Ground-state phase diagram of the Ising model on the fcc lattice

The infinite fcc lattice consists of the integer points (x, y, z) with x + y + z even, with metric R² = x² + y² + z². Each site has a spin σ = ±1, and H = Σ J σᵢσⱼ + Σ Y σᵢσⱼσₖσₗ, counting each pair once, with couplings labelled by symmetry class. Y acts on every image of the regular tetrahedron (0,0,0), (1,1,0), (1,0,1), (0,1,1) (2 per site).

class | R² | example | pairs per site
1 | 2 | (0,0,0) to (1,1,0) | 6
2 | 4 | (0,0,0) to (2,0,0) | 3

Bound the ground-state energy per site, E₀, for all real J₁, J₂ and Y.

With spatial averages C = ⟨σᵢσⱼ⟩ and U = ⟨σᵢσⱼσₖσₗ⟩, the energy per site is E = 6J₁C₁ + 3J₂C₂ + 2YU. An inequality that holds in every state of a small cluster can be averaged over all the cluster's symmetry images. That makes it a linear constraint on these moments in any configuration, periodic or not. Below, a, b, c, … are the values on a cluster's sites, in order, and brackets give the classes of their pairs.

On the right triangle a (0,0,0), b (2,0,0), c (1,1,0) [ac, bc in class 1; ab in 2], ⟨(a+b−c)²⟩ = 3 − 4C₁ + 2C₂ ≥ 1, as the sum is odd, so L₁ = 1 − 2C₁ + C₂ ≥ 0.
On the regular tetrahedron a (0,0,0), b (1,1,0), c (1,0,1), d (0,1,1), add these lines, whose means follow the arrows:
  −(ab + ac + ad + bc + bd + cd) → −6C₁
  3abcd → 3U
Over 2⁴ states the least sum is −3, so L₂ = 1 − 2C₁ + U ≥ 0.
On the regular tetrahedron a (0,0,0), b (1,1,0), c (1,0,1), d (0,1,1) [all pairs in class 1; abcd in U], ⟨(1−a)(1−b)(1−c)(1−d) + (1+a)(1+b)(1+c)(1+d)⟩ = 2 + 12C₁ + 2U, so L₃ = 1 + 6C₁ + U ≥ 0.
On a (1,−1,0), b (0,0,0), c (2,0,0), d (1,1,0), e (1,0,1) [ab, ac, ae, bd, be, cd, ce, de in 1; ad, bc in 2], ⟨(a+b+c+d+e)²⟩ = 5 + 16C₁ + 4C₂ ≥ 1, so L₄ = 1 + 4C₁ + C₂ ≥ 0.

These, with the obvious 1 − C₂ ≥ 0 and 1 − U ≥ 0, enclose a polytope with 6 vertices. As E is linear, its least value at a vertex bounds E₀ from below.

vertex | k with Lₖ = 0 | C₁ | C₂ | U | E
I | 1, 2 | 1 | 1 | 1 | 6J₁ + 3J₂ + 2Y
II | 1, 2, 3, 4 | 0 | −1 | −1 | −3J₂ − 2Y
III | 3 | −1/3 | 1 | 1 | 3J₂ + 2Y − 2J₁
IV | 2, 3 | 0 | 1 | −1 | 3J₂ − 2Y
V | 3, 4 | −1/3 | 1/3 | 1 | J₂ + 2Y − 2J₁
VI | 1, 4 | 0 | −1 | 1 | 2Y − 3J₂

Periodic structures realize these:
I: σ = +1 everywhere.
II: σ = −1 only where x + y − z ≡ 0 mod 4 (2-site cell, L1₁ order).
III: σ = −1 only where y ≡ 0 mod 2 (2-site cell, L1₀ order).
IV: σ = +1 only at (0,0,0), with periods (2,0,0), (0,2,0), (0,0,2) (4-site cell, L1₂ order).
V: σ = −1 only where 2x + z ≡ 0, 1 mod 4 (4-site cell, chalcopyrite-like order).
VI: σ = −1 only at (0,0,0), (1,1,0), (1,0,3), (0,1,3), with periods (2,2,0), (2,0,2), (0,2,2) (8-site cell).

As all 6 are realized, the bound is always exact. A realized vertex is a ground state wherever no adjacent vertex (in brackets) is lower:
I: 3J₁ + 3J₂ + 2Y ≤ 0 (II), J₁ ≤ 0 (III), 3J₁ + 2Y ≤ 0 (IV), J₁ + J₂ ≤ 0 (VI).
II: 3J₁ + 3J₂ + 2Y ≥ 0 (I), J₂ ≥ 0 (IV), 2J₂ + 2Y ≥ J₁ (V), Y ≥ 0 (VI).
III: J₁ ≥ 0 (I), J₁ ≥ 2Y (IV), J₂ ≤ 0 (V).
IV: 3J₁ + 2Y ≥ 0 (I), J₂ ≤ 0 (II), 2Y ≥ J₁ (III).
V: J₁ ≥ 2J₂ + 2Y (II), J₂ ≥ 0 (III), J₁ ≥ 2J₂ (VI).
VI: J₁ + J₂ ≥ 0 (I), Y ≤ 0 (II), 2J₂ ≥ J₁ (V).

The last table starts from the box in which each moment has its own range, and admits the Lₖ by cluster size. It counts the region's vertices and those that a structure realizes. The searches whose results were kept took 0.03 s, with candidate clusters and inequalities already listed.

inequalities | vertices | realized | relative volume
none | 8 | 1 | 4.32
up to 3 sites | 8 | 3 | 3.24
up to 4 sites | 6 | 5 | 1.08
up to 5 sites | 6 | 6 | 1.00